Zero-point energy of SSO with the exact kinetic energy

In SSO, let ρ₁ and ρ₂ be the vectors from the central S to S and O, in units of 1.897 and 1.461 Å, and θ the angle between them. Put uᵢ = 1/|ρᵢ|, zᵢ = 1 − uᵢ and d = cos θ + 0.466. With the commonest isotopes and the centre of mass removed, in cm⁻¹,

H = −0.1465∇₁² − 0.4938∇₂² − (0.3828∇₁ + 0.497∇₂)² + V₁ + V₂ + (0.1465u₁² + 0.4938u₂²)(73300d² − 9000d³) + W,
V₁ = 408000z₁² − 562000z₁³ + 30000000z₁⁶,
V₂ = 483000z₂² − 586000z₂³ + 20000000z₂⁶,
W = 39000z₁z₂ − 13000z₁u₁d − 19000z₂u₂d.

The potential was fitted to B3LYP/def2-TZVPP gradients near equilibrium, except for the sixth powers, which were added to keep each Vᵢ above most of its quadratic term. The rounded numbers define H. Bound the lowest of its levels E₀ ≤ E₁ ≤ … with zero angular momentum. All claims are about this model, not about experiment.

Bounds, including any figure marked "at least", are rounded outwards (lower ones down, upper ones up), and the coefficients of inequalities in the safe direction. Gaps and percentages come from the printed bounds.

Three steps lead to a solvable operator below H. The term with the sum of gradients is the central S atom's kinetic energy, which is nonnegative and is dropped. By Sturm's theorem V₁ ≥ 337000z₁² and V₂ ≥ 397000z₂². And completing squares, 39000z₁z₂ ≥ −25400z₁² − 15000z₂², −13000z₁u₁d ≥ −20600z₁² − 14000·0.1465u₁²d² and −19000z₂u₂d ≥ −13100z₂² − 14000·0.4938u₂²d².

At zero angular momentum ψ depends only on the lengths ρᵢ and on c = cos θ, and on ρ₁ρ₂ψ each −∇ᵢ² acts as −∂²/∂ρᵢ² + uᵢ²L², with L² = −∂_c(1 − c²)∂_c. What is left therefore separates, since both bonds see the same angular operator L² + 59300d² − 9000d³. Its lowest levels λ are at least 214.5, 643.71 and 1071.21, as found in Legendre polynomials with the potential among high degrees replaced by its minimum.

Each bond is then a Kratzer problem k(−∂²/∂ρ² + λu²) + Dz², with levels D(1 − g/n²) for g = D/k and n = v + ½ + √(g + λ + ¼), v = 0, 1, …. For S–S, k = 0.1465 and D = 337000 − 25400 − 20600 = 291000, so g ≈ 1986350 and the lowest has n − √g ≈ 0.576184 and an energy of at least 237.78. For S–O, k = 0.4938 and D = 397000 − 15000 − 13100 = 368900, so g ≈ 747064 and the lowest has n − √g ≈ 0.624220 and an energy of at least 532.26. Adding the two bonds' energies at the same λ, for quanta (v₁, v₂, angular), gives E₀ ≥ 770.04 from (0, 0, 0), E₁ ≥ 1044.16 from (0, 0, 1), E₂ ≥ 1182.05 from (1, 0, 0) and E₃ ≥ 1316.92 from (0, 0, 2) (200 ms).

That bound on E₀ is 361 under the best upper bound below, or 32% of E₀. In the best trial state below (uncertified), the central atom's kinetic energy accounts for 210 of it, the lowered stretching curves for 81 and the cross terms for 50; the other 20 is gained by relaxing the state.

Temple's inequality needs a bound on E₁ above E₀ ≈ 1131.3, and 1044.16 is below it. Call the separable operator H₀. The levels of H₀ + t(H − H₀) rise with t, so a lower bound at one t holds at all larger t, and for H. If at some t a level's Ritz value is under the known bound on the next, Lehmann's method bounds that level and all lower ones from below. Starting from the separable state (0, 0, 2), with 520 functions (29 s):

t | known | Ritz value of the level beneath, at this t | new bounds
0.18 | E₃ ≥ 1316.92 | 1302.5 | E₂ ≥ 1302.5
0.48 | E₂ ≥ 1302.5 | 1283.5 | E₁ ≥ 1283.5

Now take ρ₁^1181.2 exp(−1180ρ₁) ρ₂^808.2 exp(−807ρ₂) (1 − cos θ)^128(1 + cos θ)^46 times a polynomial in ρ₁, ρ₂ and cos θ. All integrals are rational multiples of its norm (4.1 s). The Ritz energy ε is an upper bound, and with E₁ ≥ 1283.5 and the variance σ², Temple's lower bound is ε − σ²/(1283.5 − ε), provided that the denominator is positive.

degree | functions | ε | σ² | Temple's bound | gap/E₀
0 | 1 | 1152 | 27510 | 942 | 19%
2 | 10 | 1133 | 2473 | 1115 | 1.6%
4 | 35 | 1131.4 | 170.3 | 1130.2 | 0.11%
6 | 84 | 1131.269 | 9.137 | 1131.208 | 0.0054%
8 | 165 | 1131.2663 | 0.4354 | 1131.2633 | 0.00027%
10 | 286 | 1131.26612 | 0.02206 | 1131.26597 | 1.3×10⁻⁵%

So 1131.26597 ≤ E₀ ≤ 1131.26612 for SSO. The harmonic frequencies of this H are 1197.14, 687.60 and 385.55, and half their sum, 1135.145, is too high by at least 3.8. The best state has ⟨z₁⟩ = 0.00171, ⟨z₂⟩ = 0.00260 and ⟨d⟩ = 0.00021, uncertified.

Gaps and ratios use the printed bounds unless stated. Intermediate decimals and uncertified values are each rounded from full precision, but the half sum and the gain from relaxing use the printed ones. The final lower bound is the row of degree 10.